Charge transfer with three strictly correlated electrons on 11 sites of a triangular lattice

A finite lattice model has three electrons, at most two per site. Along two unit vectors at 60°, the sites are A (0,0), B (1,0), C (0,1), D (4,0), E (5,0), F (6,0), G (3,1), H (4,1), J (5,1), K (6,1), L (4,2):

  A B     D E F
   C     G H J K
            L

The Coulomb pair energy 60/r is rounded to w = 60, 35, 30, 23, 20, 17, 15, 14, 13, 12, 11, 11, 10, 9 at squared distances r² = 1, 3, 4, 7, 9, 13, 16, 19, 21, 25, 28, 31, 36, 43. A pair on one site has w = 90. For 0 ≤ x ≤ 0.6 the mean occupations are ρ = A 0.1, B x, C 0.1, D 0.2, E 0.3, F 0.4, G x, H 0.3, J 0.7 − x, K 0.6 − x, L 0.3. A plan is a mixture of configurations (lists of occupied sites) with these means, and V(x) is the least mean repulsion of any plan.

The pair energies are
   A  B  C  D  E  F  G  H  J  K  L
A 90 60 60 15 12 10 17 13 11  9 11
B    90 60 20 15 12 23 17 13 11 14
C       90 17 13 11 20 15 12 10 13
D          90 60 30 60 60 35 23 30
E             90 60 35 60 60 35 35
F                90 23 35 60 60 30
G                   90 60 30 20 35
H                      90 60 30 60
J                         90 60 60
K                            90 35
L                               90

Lower bounds. For a potential u on the sites, let c be the least of repulsion minus summed u over the 275 configurations. Averaging over a plan gives V(x) ≥ c + Σ u_i ρ_i(x), a line of slope u_B + u_G − u_J − u_K. Each u below is optimal at the stated x, and a configuration that attains c is in brackets.
1. At x = 0, u = (0, 4, 2, 42, 63.5, 71, 32, 74, 98, 66, 63.5) has c = 81 − 169 = −88 (AFJ) and Σuρ = 205.5 − 128x, so V ≥ 117.5 − 128x.
2. At x = 0.6, u = (0, 9, 4, 65, 52, 35, 63, 71, 45, 26, 41) has c = 64 − 115 = −51 (AEG) and Σuρ = 123.7 + x, so V ≥ 72.7 + x.
3. Lines 1 and 2 cross at x ≈ 0.35, where u = (0, 7, 4, 43, 64, 55, 41, 66, 81, 49, 56) has c = 58 − 122 = −64 (AGJ) and Σuρ = 172.9 − 82x, so V ≥ 108.9 − 82x.
4. Lines 1 and 3 cross at x ≈ 0.19, where u = (0, 6, 3, 45, 66, 63, 34, 68, 89, 57, 55) has c = 61 − 134 = −73 (ADJ) and Σuρ = 187.7 − 106x, so V ≥ 114.7 − 106x.
5. Lines 2 and 3 cross at x ≈ 0.44, where u = (0, 8, 4, 51, 51, 34, 49, 60, 47, 28, 43) has c = 56 − 94 = −38 (ADL) and Σuρ = 120.1 − 18x, so V ≥ 82.1 − 18x.
6. Lines 1 and 4 cross at x ≈ 0.13, where u = (0, 6, 3, 46, 68, 71, 34, 76, 97, 64, 62) has c = 58 − 147 = −89 (AFH) and Σuρ = 206 − 121x, so V ≥ 117 − 121x.
7. Lines 3 and 4 cross at x ≈ 0.24, where u = (0, 6, 3, 51, 72, 63, 40, 74, 89, 57, 55) has c = 61 − 140 = −79 (ADJ) and Σuρ = 192.5 − 100x, so V ≥ 113.5 − 100x.
8. Lines 3 and 5 cross at x ≈ 0.42, where u = (0, 8, 4, 51, 64, 47, 49, 73, 73, 41, 56) has c = 58 − 122 = −64 (AGJ) and Σuρ = 163 − 57x, so V ≥ 99 − 57x.
9. Lines 2 and 5 cross at x ≈ 0.49, where u = (0, 8, 4, 51, 51, 34, 49, 58, 45, 26, 41) has c = 56 − 92 = −36 (ADL) and Σuρ = 116.3 − 14x, so V ≥ 80.3 − 14x.
10. Lines 1 and 6 cross at x ≈ 0.07, where u = (0, 5, 3, 44, 65, 71, 33, 75, 97, 65, 63) has c = 58 − 146 = −88 (AFH) and Σuρ = 205.3 − 124x, so V ≥ 117.3 − 124x.
11. Lines 4 and 6 cross at x ≈ 0.15, where u = (0, 6, 3, 46, 68, 65, 34, 70, 91, 58, 56) has c = 58 − 135 = −77 (AFH) and Σuρ = 192.2 − 109x, so V ≥ 115.2 − 109x.
12. Lines 3 and 7 cross at x ≈ 0.26, where u = (0, 6, 3, 43, 64, 55, 40, 66, 81, 49, 55) has c = 61 − 124 = −63 (ADJ) and Σuρ = 172.5 − 84x, so V ≥ 109.5 − 84x.
13. Lines 3 and 8 cross at x ≈ 0.40, where u = (0, 7, 4, 43, 64, 54, 41, 66, 80, 48, 56) has c = 58 − 121 = −63 (AGJ) and Σuρ = 171.2 − 80x, so V ≥ 108.2 − 80x.
14. Lines 2 and 9 cross at x ≈ 0.51, where u = (0, 8, 4, 64, 51, 34, 62, 71, 45, 26, 41) has c = 56 − 105 = −49 (ADL) and Σuρ = 122.8 − x, so V ≥ 73.8 − x.

Upper bounds. At both ends, and wherever the highest line changes, a plan attains it:
x = 0: 0.3 EKL + 0.2 DJK + 0.2 FHJ + 0.1 AFJ + 0.1 CFJ + 0.1 HJK costs 0.3·105 + 0.2·118 + 0.2·155 + 0.1·81 + 0.1·83 + 0.1·150 = 117.5.
Lines 1 and 10, x = 0.2/4 = 0.05: 0.3 EKL + 0.2 DJK + 0.2 FHJ + 0.1 CFJ + 0.05 AHJ + 0.05 AHK + 0.05 BFJ + 0.05 FGJ costs 0.3·105 + 0.2·118 + 0.2·155 + 0.1·83 + 0.05·84 + 0.05·52 + 0.05·85 + 0.05·113 = 111.1.
Lines 10 and 6, x = 0.3/3 = 0.1: 0.3 EKL + 0.2 DJK + 0.1 AHJ + 0.1 BFJ + 0.1 CFH + 0.1 FGJ + 0.1 FHJ costs 0.3·105 + 0.2·118 + 0.1·84 + 0.1·85 + 0.1·61 + 0.1·113 + 0.1·155 = 104.9.
Lines 6 and 11, x = 1.8/12 = 0.15: 0.3 EKL + 0.15 DJK + 0.15 FGJ + 0.1 AHJ + 0.1 CFH + 0.05 BFH + 0.05 BFJ + 0.05 BHJ + 0.05 DFJ costs 0.3·105 + 0.15·118 + 0.15·113 + 0.1·84 + 0.1·61 + 0.05·64 + 0.05·85 + 0.05·90 + 0.05·125 = 98.85.
Lines 11 and 4, x = 0.5/3 = 1/6: 4/15 EKL + 1/6 DJK + 1/6 FGJ + 0.1 AHJ + 0.1 CFH + 1/15 BFH + 1/30 BEJ + 1/30 BFJ + 1/30 BHJ + 1/30 DFL costs (4/15)·105 + (1/6)·118 + (1/6)·113 + 0.1·84 + 0.1·61 + (1/15)·64 + (1/30)·88 + (1/30)·85 + (1/30)·90 + (1/30)·90 = 2911/30.
Lines 4 and 7, x = 1.2/6 = 0.2: 0.2 EKL + 0.2 FGJ + 0.1 AHJ + 0.1 BEJ + 0.1 BFH + 0.1 CHK + 0.1 DFL + 0.1 DJK costs 0.2·105 + 0.2·113 + 0.1·84 + 0.1·88 + 0.1·64 + 0.1·55 + 0.1·90 + 0.1·118 = 93.5.
Lines 7 and 12, x = 4/16 = 0.25: 0.2 DFL + 0.2 FGJ + 0.15 BEJ + 0.1 AHJ + 0.1 BHK + 0.1 CHK + 0.1 EKL + 0.05 EGK costs 0.2·90 + 0.2·113 + 0.15·88 + 0.1·84 + 0.1·58 + 0.1·55 + 0.1·105 + 0.05·90 = 88.5.
Lines 12 and 3, x = 0.6/2 = 0.3: 0.2 DFL + 0.1 AGJ + 0.1 BEJ + 0.1 BFH + 0.1 BHJ + 0.1 CHK + 0.1 EGK + 0.1 EKL + 0.1 FGJ costs 0.2·90 + 0.1·58 + 0.1·88 + 0.1·64 + 0.1·90 + 0.1·55 + 0.1·90 + 0.1·105 + 0.1·113 = 84.3.
Lines 3 and 13, x = 0.7/2 = 0.35: 0.2 DFL + 0.15 BEJ + 0.15 EGK + 0.1 AGJ + 0.1 BFH + 0.1 BHJ + 0.1 CHK + 0.1 FGL costs 0.2·90 + 0.15·88 + 0.15·90 + 0.1·58 + 0.1·64 + 0.1·90 + 0.1·55 + 0.1·88 = 80.2.
Lines 13 and 8, x = 9.2/23 = 0.4: 0.2 BFH + 0.2 DFL + 0.2 EGK + 0.1 AGJ + 0.1 BEL + 0.1 BHJ + 0.1 CGJ costs 0.2·64 + 0.2·90 + 0.2·90 + 0.1·58 + 0.1·64 + 0.1·90 + 0.1·62 = 76.2.
Lines 8 and 5, x = 16.9/39 = 13/30: 4/15 BFH + 2/15 DFL + 2/15 EGK + 0.1 AGJ + 0.1 EGL + 1/15 BEL + 1/15 BGJ + 1/15 CDJ + 1/30 BHK + 1/30 CGJ costs (4/15)·64 + (2/15)·90 + (2/15)·90 + 0.1·58 + 0.1·105 + (1/15)·64 + (1/15)·66 + (1/15)·64 + (1/30)·58 + (1/30)·62 = 74.3.
Lines 5 and 9, x = 1.8/4 = 0.45: 0.3 BFH + 0.15 EGK + 0.1 AGJ + 0.1 BGJ + 0.1 DFL + 0.1 EGL + 0.05 BEL + 0.05 CDJ + 0.05 CDL costs 0.3·64 + 0.15·90 + 0.1·58 + 0.1·66 + 0.1·90 + 0.1·105 + 0.05·64 + 0.05·64 + 0.05·60 = 74.
Lines 9 and 14, x = 6.5/13 = 0.5: 0.3 BFH + 0.2 BGJ + 0.1 AEG + 0.1 CDL + 0.1 DFL + 0.1 EGK + 0.1 EGL costs 0.3·64 + 0.2·66 + 0.1·64 + 0.1·60 + 0.1·90 + 0.1·90 + 0.1·105 = 73.3.
Lines 14 and 2, x = 1.1/2 = 0.55: 0.3 BFH + 0.15 BGJ + 0.1 AEG + 0.1 BDL + 0.1 CEG + 0.1 EGL + 0.05 DFL + 0.05 DGK + 0.05 FGL costs 0.3·64 + 0.15·66 + 0.1·64 + 0.1·64 + 0.1·68 + 0.1·105 + 0.05·90 + 0.05·103 + 0.05·88 = 73.25.
x = 0.6: 0.2 BDL + 0.2 BFH + 0.1 AEG + 0.1 BEG + 0.1 BGJ + 0.1 CEG + 0.1 FGH + 0.1 FGL costs 0.2·64 + 0.2·64 + 0.1·64 + 0.1·73 + 0.1·66 + 0.1·68 + 0.1·118 + 0.1·88 = 73.3.
Mixing neighbouring plans attains it in between, so V is exact throughout. Its greatest sag below its end-to-end chord is 11.83, and relative to that the largest gap was 62% with 2 lines, 11% with 3, 9.4% with 4, 4.8% with 5 to 7, 1.5% with 8, 0.78% with 9 to 12 and 0.73% with 13.

At a kink two potentials are optimal, so their difference stops a combination of counts n from fluctuating:
x | slope | in every optimal plan
0.05 | −128 → −124 | 2n(D) + n(E) − 2n(AF) − 3n(L) − 4n(JK) = −6, and also n(AEFJK) = 2
0.1 | −124 → −121 | 3n(E) + 2n(D) + n(BGH) − n(KL) = 1, and also n(BDEGH) = 1
0.15 | −121 → −109 | n(FHJKL) = 2
1/6 | −109 → −106 | 2n(ABCG) + n(DKL) = 2
0.2 | −106 → −100 | n(DEGH) = 1
0.25 | −100 → −84 | n(ABCGL) = 1
0.3 | −84 → −82 | n(BCGL) = 1
0.35 | −82 → −80 | n(FJK) = 1
0.4 | −80 → −57 | 8n(DG) + 7n(H) + n(B) − 7n(FJK) = 1, and also n(BDG) = 1
13/30 | −57 → −18 | n(ABCDG) − n(J) = 1
0.45 | −18 → −14 | n(HJKL) = 1
0.5 | −14 → −1 | n(DGH) = 1
0.55 | −1 → 1 | n(BDEFG) = 2
For any bias b between −57 and −18, V(x) − bx is least at x = 13/30.